Bounds on the charge gap of a 12-site piece of the triangular lattice in the Hubbard model

The sites, with one orbital each, lie on a triangular grid:

   1       2
 3   4   5   6   7
   8   9      10
    11  12

The 19 nearest-neighbour bonds are 3–4–5–6–7, 8–9, 11–12, 1–3, 1–4, 2–5, 2–6, 3–8, 4–8, 4–9, 5–9, 6–10, 7–10, 8–11, 9–11 and 9–12. The Hamiltonian is H = −t Σ hᵢⱼ + U Σ nᵢ↑nᵢ↓, where hᵢⱼ = Σσ (c†ᵢσ cⱼσ + h.c.) hops along a bond. Here t = −1 and U = 2, so energies are in units of |t|.

E(N) is the lowest energy of this finite lattice model with N electrons and any spin. We bound Δ = E(13) + E(11) − 2E(12).

Bounds are rounded outwards (lower ones down, upper ones up). Differences and percentages come from the printed numbers.

The one-electron levels are −2.1196, −1.7321, −1.6369, −1.3760, −1 (twice), −0.1258, 0, 1.0912, 1.7321, 2.4874 and 3.6798, so 12 free electrons close a shell below a gap of 0.8742.

energy | N = 11 | N = 12 | N = 13 | second difference
free electrons | −16.7292 | −17.7292 | −17.8550 | 0.8742
least interaction energy | 0 | 0 | 2 | 2
best determinant found (upper bounds) | −11.836 | −11.607 | −10.866 | 0.512
Lanczos vector (upper bounds) | −12.439 | −12.320 | −11.504 | 0.697

The Lanczos vectors have spins 1/2, 0 and 1/2. To prove Δ > 0, lower bounds on E(11) and E(13) must add up to more than 2×(−12.320) = −24.640. For each N we minimize ⟨H⟩ over moments for which ⟨A†B⟩ is a positive semidefinite matrix and ⟨A†(Σnᵢ − N)⟩ = 0, averaging over the four permutations of the sites that preserve H, and verify the dual solution in interval arithmetic. For N = 11 and 13 every multiplet has a member with total Sᶻ = ½, so that is fixed too. Rung 0 draws A and B from 1, cᵢσ, nᵢ, nᵢ↑nᵢ↓, cᵢ↑cᵢ↓ and the spins Sᵢ, and each later rung adds a family, all together with adjoints, spin-rotated images and i ↔ j.

rung | added | most moments | seconds | E(11) ≥ | E(12) ≥ | E(13) ≥ | Δ ≥ | Δ ≤
0 | – | 467 | 0.4 | −16.624 | −17.211 | −15.773 | −7.757 | 10.479
1 | nᵢ↓cᵢ↑ on the 12 sites | 669 | 0.5 | −13.280 | −13.131 | −12.270 | −0.910 | 2.319
2 | Sᶻᵢcⱼ↑ + S⁻ᵢcⱼ↓ on the 19 bonds | 1971 | 8.0 | −12.686 | −12.550 | −11.820 | 0.134 | 1.157
3 | Sᶻᵢcₖ↑ + S⁻ᵢcₖ↓ on the 20 pairs i, k two bonds apart | 4462 | 81 | −12.600 | −12.448 | −11.692 | 0.348 | 0.953

Rung 2 is the first to prove Δ > 0. By the last, 12 electrons are favoured over both 11 and 13 for every chemical potential between −12.320 + 12.600 = 0.280 and −11.692 + 12.320 = 0.628. The last brackets on the three energies are 0.161, 0.128 and 0.188 wide, which makes that on Δ 0.605 wide, or 87% of the trial states' |Δ|.

Rung 2 gives these bounds when it is told less about the sector.

rung 2 with | E(11) ≥ | E(12) ≥ | E(13) ≥ | Δ ≥ | Δ ≤
no condition on Sᶻ | −12.709 | −12.550 | −11.907 | 0.024 | 1.157
only ⟨Σnᵢ⟩ = N | −12.709 | −12.550 | −11.907 | 0.024 | 1.157

These are some of the last rung's uncertified moments, with the symmetry-averaged trial states' in brackets.

moment | N = 11 | N = 12 | N = 13
⟨n₁⟩ | 0.822 (0.854) | 0.861 (0.856) | 1.020 (1.091)
⟨n₂⟩ | 0.866 (0.844) | 0.933 (0.923) | 0.994 (0.935)
⟨n₃⟩ | 0.962 (1.003) | 1.002 (1.010) | 1.084 (1.085)
⟨n₄⟩ | 1.043 (1.046) | 1.058 (1.056) | 1.117 (1.085)
⟨n₅⟩ | 0.989 (0.996) | 1.006 (1.007) | 1.043 (1.026)
⟨n₆⟩ | 1.071 (1.067) | 1.125 (1.127) | 1.166 (1.134)
⟨n₇⟩ | 0.800 (0.733) | 1.131 (1.139) | 1.160 (1.141)
Σ⟨nᵢ↑nᵢ↓⟩ | 1.663 (1.809) | 2.214 (2.337) | 2.664 (2.757)

Around other electron numbers, rung 2 gives:

N | E(N) ≥ | E(N) ≤ | Δ ≥ | trial Δ | Δ ≤
8 | −11.581 | −11.276 | – | – | –
9 | −12.244 | −11.834 | −0.544 | 0.068 | 0.888
10 | −12.631 | −12.324 | −0.282 | 0.375 | 0.989
11 | −12.686 | −12.439 | −0.303 | 0.234 | 0.728
12 | −12.550 | −12.320 | 0.134 | 0.697 | 1.157
13 | −11.820 | −11.504 | −0.357 | 0.180 | 0.812
14 | −10.815 | −10.508 | −0.215 | 0.235 | 0.849
15 | −9.411 | −9.277 | −0.041 | 0.343 | 0.611
16 | −7.780 | −7.703 | – | – | –